The first gap of a non-separable two-dimensional optical lattice, without searching the zone

An atom in the infinite continuum has H = −(∂x² + ∂y²) + V, of period 2π in each coordinate, with

V = −C₁ − C₂ + C₃ − C₄
C₁ = cos x
C₂ = cos y
C₃ = cos x cos y
C₄ = cos x cos 2y

All quantities are dimensionless, and Eₙ(k) is the nth Bloch level. Bound Δ = min E₂(k) − max E₁(k).

Bounds are rounded outwards (lower ones down, upper ones up). Percentages and bounds on Δ come from the printed numbers.

First compare with separable potentials. For factors in [−1, 1], a product falls short of 1 by at most the sum of their shortfalls, and is at most the mean of their squares. Both bounds are exact at the origin:

−1 + cos x + cos y ≤ C₃ ≤ 1/2 + (1/4) cos 2x + (1/4) cos 2y
−1 + cos x + cos 2y ≤ C₄ ≤ 1/2 + (1/4) cos 2x + (1/4) cos 4y
V ≥ V₋ = −1.5 − 0.25 cos 2x − 0.25 cos 4y
V ≤ V₊ = 1.5 − 2 cos x + 0.25 cos 2x − cos y − 0.75 cos 2y

Their bands are sums of one-dimensional bands, whose edges are periodic or antiperiodic levels. Leaving out the constants:

axis | V₋: band 1 starts above | V₋: band 2 starts above | V₊: band 1 ends below
x | −0.008 | 0.239 | −0.989
y | −0.002 | 0.247 | −0.565

So E₁ ≤ 1.5 − 0.989 − 0.565 = −0.054 and, exciting along x, E₂ ≥ −1.5 + 0.239 − 0.002 = −1.263. These bounds overlap, so they don't decide whether there is a gap.

Next put walls at x, y = ±π. Every Bloch state is allowed by free (Neumann) walls, and every state within hard (Dirichlet) walls obeys any Bloch condition. So at all k, E₂ is at least the second free level N₂, and E₁ at most the first hard level D₁. The box's states separate by parity. Term by term V ≥ −(1×1 + 1×1 + 1×1 + 1×1) = −4, and subdividing the cell proves V ≥ v = −2.01.

The factor cosⁿ(x/2) vanishes on the walls, and has ⟨−∂x²⟩ = n²/(8n − 4) and ⟨cos hx⟩ = n!²/[(n − h)!(n + h)!]. The product with n = 1 and 2 has kinetic energy 1/4 + 1/3, and ⟨C₁⟩ = 1/2, ⟨C₂⟩ = 2/3, ⟨C₃⟩ = 1/3 and ⟨C₄⟩ = 1/12. So D₁ ≤ −0.333.

N₂ is the least of the second all-even free level and the other parities' lowest ones. To see how one is bounded, take the lowest that is odd only in y.

function | kinetic energy t | mean square
f₁ = sin(y/2) | 0.25 | 1/2
f₂ = cos x sin(y/2) | 1.25 | 1/4
f₃ = sin(3y/2) | 2.25 | 1/2
f₄ = cos x sin(3y/2) | 3.25 | 1/4
f₅ = cos 2x sin(y/2) | 4.25 | 1/4
f₆ = cos 2x sin(3y/2) | 6.25 | 1/4
f₇ = sin(5y/2) | 6.25 | 1/2
f₈ = cos x sin(5y/2) | 7.25 | 1/4
f₉ = cos 2x sin(5y/2) | 10.25 | 1/4

C₁f₁ = f₂
C₂f₁ = −(1/2) f₁ + (1/2) f₃
C₃f₁ = −(1/2) f₂ + (1/2) f₄
C₄f₁ = −(1/2) f₄ + (1/2) f₈
Vf₁ = 0.5 f₁ − 1.5 f₂ − 0.5 f₃ + f₄ − 0.5 f₈
C₁f₂ = (1/2) f₁ + (1/2) f₅
C₂f₂ = −(1/2) f₂ + (1/2) f₄
C₃f₂ = −(1/4) f₁ + (1/4) f₃ − (1/4) f₅ + (1/4) f₆
C₄f₂ = −(1/4) f₃ − (1/4) f₆ + (1/4) f₇ + (1/4) f₉
Vf₂ = −0.75 f₁ + 0.5 f₂ + 0.5 f₃ − 0.5 f₄ − 0.75 f₅ + 0.5 f₆ − 0.25 f₇ − 0.25 f₉

Orthogonal to f₁ and f₂, H ≥ t + v ≥ 2.25 − 2.01 = 0.24. So E = −0.2 is a lower bound if the Schur complement of H − E on f₁ and f₂ is nonnegative. Each other function lowers that by at most the product of its couplings over t + v − E, which leaves 1/2 × [[a, b], [b, c]], with
a = 0.95 − 0.25/0.44 − 0.5/1.44 − 0.125/5.44 ≥ 0.011
c = 0.975 − 0.25/0.44 − 0.125/1.44 − 0.28125/2.44 − 0.1875/4.44 − 0.03125/8.44 ≥ 0.158
|b| = |−0.75 + 0.25/0.44 + 0.25/1.44| ≤ 0.009
As a > 0 and ac ≥ b², this level is at least −0.2. That is above the −1.263 from V₋.

In large bases of sines and cosines, Ritz's method and a Schur complement, with V ≥ −2.01 on the omitted functions, give:

walls | first function | its energy | lowest level | second level
free | 1 | 0 | [−0.571, −0.570] | [0.283, 0.284]
free | sin(y/2) | 0.75 | [−0.03734, −0.03733] | –
free | sin(x/2) | 0.75 | [0.091, 0.092] | –
free | sin(x/2) sin(y/2) | 1.75 | [1.070, 1.071] | –
hard | cos(x/2) cos(y/2) | −0.25 | [−0.40863, −0.40862] | –

So N₂ ≥ −0.03734, from the sin(y/2) level, D₁ ≤ −0.40862, and Δ ≥ 0.37128. Conversely, E₂ ≤ −0.03733 at k = (0, 1/2) and E₁ ≥ −0.40863 at (1/2, 1/2), so Δ ≤ 0.37130. Reflected in the walls, a box's states are Bloch states, and here the walls lose nothing within the precision. Smaller bases, with at least one function for each level, fall short of that upper bound on Δ as follows.

kinetic energy up to | free functions | N₂ ≥ | D₁ ≤ | Δ ≥ | relative shortfall | time
1 | 6 | −1.40 | −0.24 | −1.16 | 412% | 8 ms
2.5 | 13 | −0.13 | −0.38 | 0.25 | 33% | 29 ms
5 | 22 | −0.048 | −0.386 | 0.338 | 9.0% | 25 ms
10 | 39 | −0.0381 | −0.4079 | 0.3698 | 0.40% | 29 ms
20 | 71 | −0.03734 | −0.40859 | 0.37125 | 0.013% | 24 ms

Moving one pair of walls to 0 and 2π gives N₂ ≥ −0.504 and D₁ ≤ 0.117 for x; N₂ ≥ −0.489 and D₁ ≤ −0.018 for y. Each of these fails to separate the bands.